Ising model on the tetragonal lattice of chains, with J₁, J₂, J₃, W and h

The infinite tetragonal lattice of chains consists of the integer points (x, y, z), with metric R² = 3x² + 3y² + z². Each site has a spin σ = ±1, and H = Σ J σᵢσⱼ + Σ W σᵢσⱼσₖ − Σ h σᵢ, counting each pair once, with couplings labelled by symmetry class. W acts on every image of the right triangle (0,0,0), (1,0,0), (0,0,1) (8 per site).

class | R² | example | pairs per site
1 | 1 | (0,0,0) to (0,0,1) | 1
2 | 3 | (0,0,0) to (1,0,0) | 2
3 | 4 | (0,0,0) to (1,0,1), Δz = ±1 | 4

Bound the ground-state energy per site, E₀, for (J₁, J₂, J₃, W, h) = (4, −1, 1, −1, 3), (4, 3, 2, −1, 8) and (4, 1, 1, 1, 5).

With spatial averages M = ⟨σ⟩, C = ⟨σᵢσⱼ⟩ and T = ⟨σᵢσⱼσₖ⟩, the energy per site is E = J₁C₁ + 2J₂C₂ + 4J₃C₃ + 8WT − hM. An inequality that holds in every state of a small cluster can be averaged over all the cluster's symmetry images. That makes it a linear constraint on these moments in any configuration, periodic or not. Below, a, b, c, … are the values on a cluster's sites, in order, and brackets give the classes of their pairs. Each step adds a constraint that the last optimum violates, and minimizes E again. The steps were picked from a wider search, with the final certificate known.

For (4, −1, 1, −1, 3), E = −3M + 4C₁ − 2C₂ + 4C₃ − 8T. Term by term, E ≥ −21 at the moments (M, C₁, C₂, C₃, T) = (1, −1, 1, −1, 1).
On the pair a (0,0,0), b (1,0,1) [in class 3], L₁ = ⟨(1−a)(1−b)⟩ = 1 − 2M + C₃ ≥ 0. It was −2 at the last optimum; now linear programming gives E ≥ −18 at (0, −1, 1, −1, 1).
On the right triangle a (0,0,0), b (1,0,0), c (0,0,1) [ac in class 1; ab in 2; bc in 3; abc in T], L₂ = ⟨(1+a)(1−b)(1+c)⟩ = 1 + M + C₁ − C₂ − C₃ − T ≥ 0. It was −1; now E ≥ −16 at (0, −1, 0, −1, 1).
On the sites of L₂, L₃ = ⟨(1−a)(1−b)(1−c)⟩ = 1 − 3M + C₁ + C₂ + C₃ − T ≥ 0. It was −2; now E ≥ −14 at (0, 0, 1, −1, 1).
On the sites of L₂, L₄ = ⟨(1−a)(1+b)(1+c)⟩ = 1 + M − C₁ − C₂ + C₃ − T ≥ 0. It was −2; now E ≥ −11 at (−1, −1, −1, −1, 1).
On the sites of L₁, L₅ = ⟨(1+a)(1+b)⟩ = 1 + 2M + C₃ ≥ 0. It was −2; now E ≥ −10 at (0, −1, 1, −1, 0).
The certificate is E + 10 = 3L₂ + 3L₃ + 2L₄ + (1/2)L₅ + (3/2)(1 + C₃), in which no term is negative. From above, a search of periodic cells suggests σ = −1 only where z ≡ 0 mod 2 (2-site cell). Per cell 2 of 2, 0 of 4 and 8 of 8 pairs are antiparallel, which matches the optimum, so E₀ = −10.
Relative to the ordering energy (a uniformly random configuration’s energy minus this one’s), 10, the gap went 110%, 80%, 60%, 40%, 10%, 0, and dropping one constraint reopens it to 40% (L₂), 60% (L₃), 40% (L₄) or 10% (L₅). For general couplings the multipliers are (J₁ − 2J₂)/2 on L₂, J₂ − 4W on L₃, (−J₁ − 8W)/2 on L₄, (4J₂ − 8W − h)/2 on L₅ and (2J₁ − 8J₂ + 8J₃ + 24W + h)/2 on (1 + C₃). Varying J₃ alone, the proof holds for J₃ ≥ 5/8.

For (4, 3, 2, −1, 8), E = −8M + 4C₁ + 6C₂ + 8C₃ − 8T. With L₁ to L₅, E ≥ −38/3 at (−1/3, 1/3, −1, −1/3, 1).
On the sites of L₂, L₆ = ⟨(1+a)(1+b)(1−c)⟩ = 1 + M − C₁ + C₂ − C₃ − T ≥ 0. It was −4/3; now E ≥ −34/3 at (−1/3, −1/3, −1/3, −1/3, 1).
On the rectangle a (0,0,0), b (1,0,0), c (0,0,1), d (1,0,1) [ac, bd in 1; ab, cd in 2; ad, bc in 3], ⟨(a+b+c+d+1)²⟩ = 5 + 8M + 4C₁ + 4C₂ + 4C₃ ≥ 1, as the sum is odd, so L₇ = 1 + 2M + C₁ + C₂ + C₃ ≥ 0. It was −2/3; now E ≥ −10 at (0, 1, −1, −1, 0).
The certificate is E + 10 = 5L₃ + 2L₄ + L₆ + 2L₇. Take σ = −1 only where x + y ≡ 0 mod 2 (2-site cell). Per cell 0 of 2, 4 of 4 and 8 of 8 pairs are antiparallel, which matches the optimum, so E₀ = −10.
Relative to the ordering energy, 10, the gap went 27%, 13%, 0, and dropping one constraint reopens it to 120% (L₃), 20% (L₄), 16% (L₆) or 13% (L₇). The simpler choice of σ = +1 everywhere has moments (1, 1, 1, 1, 1), so the certificate's nonzero term is L₇ = 6, and it lies 2·6 = 12 above the lower bound.

For (4, 1, 1, 1, 5), E = −5M + 4C₁ + 2C₂ + 4C₃ + 8T. With L₁ to L₇, E ≥ −15 at (1/5, −1, 1/5, −3/5, −1).
On (0,0,0), (1,0,0), (0,0,1) [ac in 1; ab in 2; bc in 3], (a+b+c)² ≥ 1 gives L₈ = 1 + C₁ + C₂ + C₃ ≥ 0. It was −2/5; now E ≥ −43/3 at (1/3, −1, 1/3, −1/3, −1).
On (0,0,0), (0,0,1) [in class 1], L₉ = ⟨(1−a)(1−b)⟩ = 1 − 2M + C₁ ≥ 0. It was −2/3; now E ≥ −14 at (0, −1, 1, −1, −1).
On the sites of L₂, L₁₀ = ⟨(1+a)(1−b)(1−c)⟩ = 1 − M − C₁ − C₂ + C₃ + T ≥ 0. It was −1; now E ≥ −13 at (1/3, −1/3, −1/3, −1/3, −1).
On the rectangle a (0,0,0), b (1,0,0), c (0,0,1), d (1,0,1), add these lines, whose means follow the arrows:
  a + b + c + d → 4M
  2(ac + bd) → 4C₁
  2(ab + cd) → 4C₂
  2(ad + bc) → 4C₃
  3(abc + abd + acd + bcd) → 12T
Over 2⁴ states the least sum is −4, so L₁₁ = 1 + M + C₁ + C₂ + C₃ + 3T ≥ 0. It was −8/3; now E ≥ −7 at (1, 1, −1, 1, −1).
On (0,0,0), (1,0,0) [in class 2], L₁₂ = ⟨(1−a)(1−b)⟩ = 1 − 2M + C₂ ≥ 0. It was −2; now E ≥ −13/2 at (1/2, 0, 0, 0, −1/2).
The certificate is E + 13/2 = (7/8)L₁ + (9/4)L₉ + (11/16)L₁₀ + (39/16)L₁₁ + (1/4)L₁₂. Take σ = −1 only where 2x + 2y + z ≡ 0 mod 4 (4-site cell). Per cell 2 of 4, 4 of 8 and 8 of 16 pairs are antiparallel, which matches the optimum, so E₀ = −13/2.
Relative to the ordering energy, 13/2, the gap went 131%, 121%, 115%, 100%, 7.7%, 0, and dropping one constraint reopens it to 69% (L₉), 14% (L₁₀), 100% (L₁₁) or 7.7% (L₁₂). Dropping just L₁ costs nothing. As C₁ = (1/4)L₁ + (1/2)L₉ − (3/8)L₁₀ + (1/8)L₁₁ − (1/2)L₁₂, any configuration within ε of E₀ has −2ε ≤ C₁ ≤ (2/7)ε.

The searches whose results were kept took 1 s.